Exact dimer ground states of a spin-(½, ½, 1, 1) chain with two dimers per cell

Each cell n ∈ ℤ has spins aₙ, bₙ, cₙ and dₙ of lengths ½, ½, 1 and 1 (ħ = 1), in that order. With Tₙ = aₙ + bₙ and Uₙ = cₙ + dₙ,

H = D + λV, D = Σₙ [0.5 Tₙ² + 0.5 Uₙ²], V = Σₙ [cₙ·Tₙ₊₁ + dₙ·Tₙ₊₁ + dₙ·Tₙ].

Singlets on these dimers have energy 0. Bracket the range −λ₋ ≤ λ ≤ λ₊ in which no state is lower.

Bounds are rounded outwards (lower ones down, upper ones up), but values after ≈ are rounded to the nearest. Percentages come from the printed bounds.

If C is a spin, or a sum of spins, outside a dimer of total spin T, and has length at most ℓ, then −r T²/2 ≤ C·T ≤ ℓ T²/2, with r = 1 for ℓ = ½ and ℓ + 1 otherwise, the triplet being the worst case. H ≥ 0 as long as each dimer's term in D pays for its terms in λV.

For λ > 0, the terms of V, grouped by dimer, obey (cₙ₋₁ + dₙ₋₁ + dₙ)·Tₙ ≥ −4 Tₙ²/2, so λ₊ ≥ 1/4. H is also the sum of the translates of

(1/3) T₁² + (1/6) T₂² + 0.5 U₁² + λ[c₁·T₂ + d₁·T₂ + d₁·T₁],

which on a₁…b₂ first turns negative at |λ| = 2/3 for total spin 0, 0.6673 for 1, 1.0000 for 2 and 9.2606 for 3 (and no sooner for any other), so λ₊ ≥ 2/3.

Any state with ⟨λV⟩ < 0 wins once |λ| > ⟨D⟩/|⟨V⟩|. Trial states that gained little or nothing are left out. As a product state that repeats every two cells, couple a₁ + b₁ (spin 1) with d₁ to a singlet, so that, for example, ⟨a₁·d₁⟩ = −1; couple c₁ with a₂ + b₂ (spin 1) to a singlet, so that, for example, ⟨c₁·a₂⟩ = −1; couple c₂ with d₂ to a singlet, so that ⟨c₂·d₂⟩ = −2. Per cell this has ⟨D⟩ = 2 and ⟨V⟩ = −2, so λ₊ ≤ 1. The best state of a finite run, with singlets elsewhere, gives λ₊ ≤ 0.7753 on c₁…d₂ (total spin 0). Matrix-product states of bond dimension χ give λ₊ ≤ 1.7547/2.4680 ≤ 0.711 (χ = 8) and 1.7243/2.4322 ≤ 0.709 (χ = 16). The shares printed above for a₁…b₂ are rounded, so its optimized bound below is higher. Sharing each term among its copies in a cluster, equally or optimally, gives these lower bounds on λ₊:

best cluster tried of each length | equal shares | optimized | short of 0.709 by | time
a₁…b₂ | 0.644 | 0.667 | 5.9% | 0.03 s
a₁…c₂ | 0.644 | 0.667 | 5.9% | 0.04 s
a₁…d₂ | 0.461 | 0.688 | 3.0% | 0.2 s
a₁…a₃ | 0.461 | 0.688 | 3.0% | 0.7 s
a₁…b₃ | 0.638 | 0.696 | 1.8% | 4 s

So 0.696 ≤ λ₊ ≤ 0.709. The lower bound comes from the row a₁…b₃, and the upper from the state with χ = 16, by separate certificates that are not printed.

For λ < 0, the terms of −V, grouped by dimer, obey −(cₙ₋₁ + dₙ₋₁ + dₙ)·Tₙ ≥ −3 Tₙ²/2, so λ₋ ≥ 1/3. H is also the sum of the translates of

0.375 T₁² + 0.125 T₂² + 0.5 U₁² + λ[c₁·T₂ + d₁·T₂ + d₁·T₁],

which on a₁…b₂ first turns negative at |λ| = 1.1155 for total spin 1, 1.0295 for 2, 1.0898 for 3 and 1.3333 for 4 (and no sooner for any other), so λ₋ ≥ 1.029.

As a product state that repeats every cell, couple b₁ + d₁ (spin 3/2) with c₁ to total spin ½, pointing up, so that ⟨b₁·c₁⟩ = −5/6, ⟨c₁·d₁⟩ = −5/3, ⟨bᶻ₁⟩ = 5/18, ⟨dᶻ₁⟩ = 5/9 and ⟨cᶻ₁⟩ = −1/3; point a₁ up. Per cell this has ⟨D⟩ = 11/9 and ⟨V⟩ = 77/81, so λ₋ ≤ 9/7 ≈ 1.2857. Finite runs give λ₋ ≤ 1.2135 on c₁…d₂ (total spin 2) and 1.1800 on a₁…d₂ (2). Matrix-product states give λ₋ ≤ 2.3898/2.1364 ≤ 1.1187 (χ = 4), 1.8241/1.7010 ≤ 1.0724 (χ = 8) and 1.5725/1.4851 ≤ 1.0589 (χ = 16). Clusters give these lower bounds on λ₋:

best cluster tried of each length | equal shares | optimized | short of 1.0589 by | time
a₁…b₂ | 0.834 | 1.029 | 2.8% | 0.04 s
a₁…c₂ | 0.834 | 1.029 | 2.8% | 0.08 s
c₁…b₃ | 0.6929 | 1.033 | 2.4% | 0.2 s
b₁…b₃ | 0.6929 | 1.033 | 2.4% | 0.6 s
a₁…b₃ | 0.894 | 1.042 | 1.6% | 5 s

So 1.042 ≤ λ₋ ≤ 1.0589. The lower bound comes from the row a₁…b₃, and the upper from the state with χ = 16, by separate certificates that are not printed.